TE gap above band 1 of a hexagonal photonic crystal of round holes, with plane group p6mm

Light in the plane of an infinite crystal obeys −∇·(∇H/ε) = (2πν)² H, for the field perpendicular to the plane, where ν is 1 over the vacuum wavelength. The cell is spanned by two unit vectors 120° apart. With centres in fractional coordinates, ε = 1 in a disc of radius 0.47 centred at (0, 0); and ε = 12 elsewhere. Bound max ν₁(k) and min ν₂(k) over the Brillouin zone.

Bounds, including that on |k|, are rounded outwards (lower ones down, upper ones up). So are the percentages that bound gap/midgap, which come from the printed bounds on ν.

Wave vectors are listed in the reciprocal basis, so exp(2πi G·r) is periodic for integers G = (h, j), and |G|² = (4/3)[h² + hj + j²]. The discs fill f = π×0.47²/(√3/2) ≈ 0.8013 of the cell. So 1/ε has mean 0.8179 and Fourier coefficients (11/12) × f F S, where F = 2J₁(x)/x at x = 2π|G| × radius, and S is the mean of exp(−2πi G·r) over the centres. These are the first few, with each entry calculated from unrounded values:

G | G² | x | F | S | coefficient
(1, 0) | 4/3 | 3.41 | 0.103 | 1 | 0.0754
(1, 1) | 4 | 5.91 | −0.100 | 1 | −0.0731
(2, 0) | 16/3 | 6.82 | −0.017 | 1 | −0.0128
(2, 1) | 28/3 | 9.02 | 0.054 | 1 | 0.0395
(3, 0) | 12 | 10.23 | −0.003 | 1 | −0.0020
(2, 2) | 16 | 11.81 | −0.039 | 1 | −0.0289
(3, 1) | 52/3 | 12.29 | −0.032 | 1 | −0.0233

Write [g] for a function's matrix in the kept plane waves. Ritz's method, with [1/ε], gives upper bounds. By Cauchy–Schwarz, multiplication by a positive g is at least the operator that is [1/g]⁻¹ on those waves and 0 on the rest. Apply that to g = 1/ε − 1/c, with a constant c > 12. The omitted waves then decouple and see ε = c. So replacing [1/ε] by 1/c + [1/g]⁻¹ gives lower bounds, so long as each omitted wave has |k + G|² ≥ cν².

For example, at k = (1/2, 0) keep the two waves with |k + G|² = 1/3, the next having 1. The better standing wave puts 0.8013 − 0.0823 of its squared gradient in the discs, so its Ritz value is ν² ≈ (1/3)×(0.7190/1 + 0.2810/12), and ν₁ ≤ 0.498. For ν = 0.227, c ≈ 19.41, and the replacement's smaller eigenvalue is 1/c + 1/(0.7190×1.0543 + 0.2810×31.433) ≈ 0.1558, at least ν²/|k|² ≈ 0.1546. So ν₁ ≥ 0.227 there.

Symmetry and time reversal leave 1/12 of the zone, a triangle with corners Γ = (0, 0), M = (1/2, 0) and K = (1/3, 1/3). There |k| ≤ 0.66667, so c = (least omitted |G| − 0.66667)²/0.79², rounded down, serves up to ν = 0.79. The usual inverse rule, [ε]⁻¹, is the limit c → ∞, which has no such guarantee. Where a coarse search puts the edges:

waves | next G² | c | ν₁ at K | ν₂ at M | ν₂ by the inverse rule | time
19 | 28/3 | 9.14 | ≤ 0.540, no lower bound | ≤ 0.543, no lower bound | 0.500 | 3 ms
61 | 76/3 | 30.5 | [0.323, 0.491] | [0.504, 0.539] | 0.510 | 10 ms
199 | 76 | 103 | [0.337, 0.420] | [0.513, 0.532] | 0.515 | 56 ms
595 | 676/3 | 329 | [0.339, 0.369] | [0.516, 0.527] | 0.517 | 0.7 s

With 595 waves, the symmetry points and corners have:

k | vacuum ν² | ν₁ | ν₂
Γ | 0, 4/3 (×6) | [0.000, 0.001] | [0.743, 0.771]
M | 1/3 (×2) | [0.310, 0.336] | [0.516, 0.527]
K | 4/9 (×3) | [0.339, 0.369] | [0.557, 0.572]

The quadratic form is convex in k. So on a triangle, the top Ritz value in the centre's lowest state is greatest at a corner, and bounds ν₁ from above. Five triangles give ν₁ ≤ 0.421:

corners | its ν there
Γ, (1/4, 0), (1/6, 1/6) | 0.118, 0.213, 0.249
(1/6, 1/6), (1/3, 1/12), (1/4, 1/4) | 0.244, 0.303, 0.339
(1/4, 0), M, (1/6, 1/6) | 0.219, 0.403, 0.253
(1/4, 1/4), (1/3, 1/12), K | 0.333, 0.325, 0.414
(1/3, 1/12), M, K | 0.327, 0.360, 0.421

For ν₂, take the lower-bound form, replace it by its tangent in k at the centre, and add a large penalty, of rank one, on its own lowest state there. The least eigenvalue is then at most ν₂², and concave in k, so it's least at a corner. Five triangles give ν₂ ≥ 0.477:

corners | its ν there
Γ, (1/4, 0), (1/6, 1/6) | 0.712, 0.618, 0.602
(1/6, 1/6), M, K | 0.574, 0.477, 0.497
(1/4, 0), (1/3, 1/12), (1/6, 1/6) | 0.621, 0.545, 0.615
(1/4, 0), (3/8, 0), (1/3, 1/12) | 0.618, 0.551, 0.551
(3/8, 0), M, (1/3, 1/12) | 0.550, 0.494, 0.550

Now bisect the worst cell repeatedly, each half keeping its parent's bound if that is better.

triangles | max ν₁ ≤ | min ν₂ ≥ | gap/midgap ≥ | time
1 + 1 | 0.478 | 0.418 | not proved | 0.4 s
5 + 5 | 0.421 | 0.477 | 12.4% | 2.2 s
20 + 20 | 0.370 | 0.516 | 32.9% | 8.5 s

So 0.370 < ν < 0.516 has no TE mode. Conversely ν₁ ≥ 0.339 at K and ν₂ ≤ 0.527 at M, which encloses both edges and limits the ratio to 43.5%. Before rounding, the cutoff's uncertainty in those two levels makes up 96% of the enclosures' combined width. Those two Ritz states hold 65% and 7.9% of their electric energy where ε = 12.

With 301 waves and other sizes:

radius | max ν₁ | min ν₂
0.395 | [0.241, 0.251] | [0.393, 0.416]
0.445 | [0.289, 0.310] | [0.479, 0.499]
0.495 | [0.450, 0.550] | [0.540, 0.552]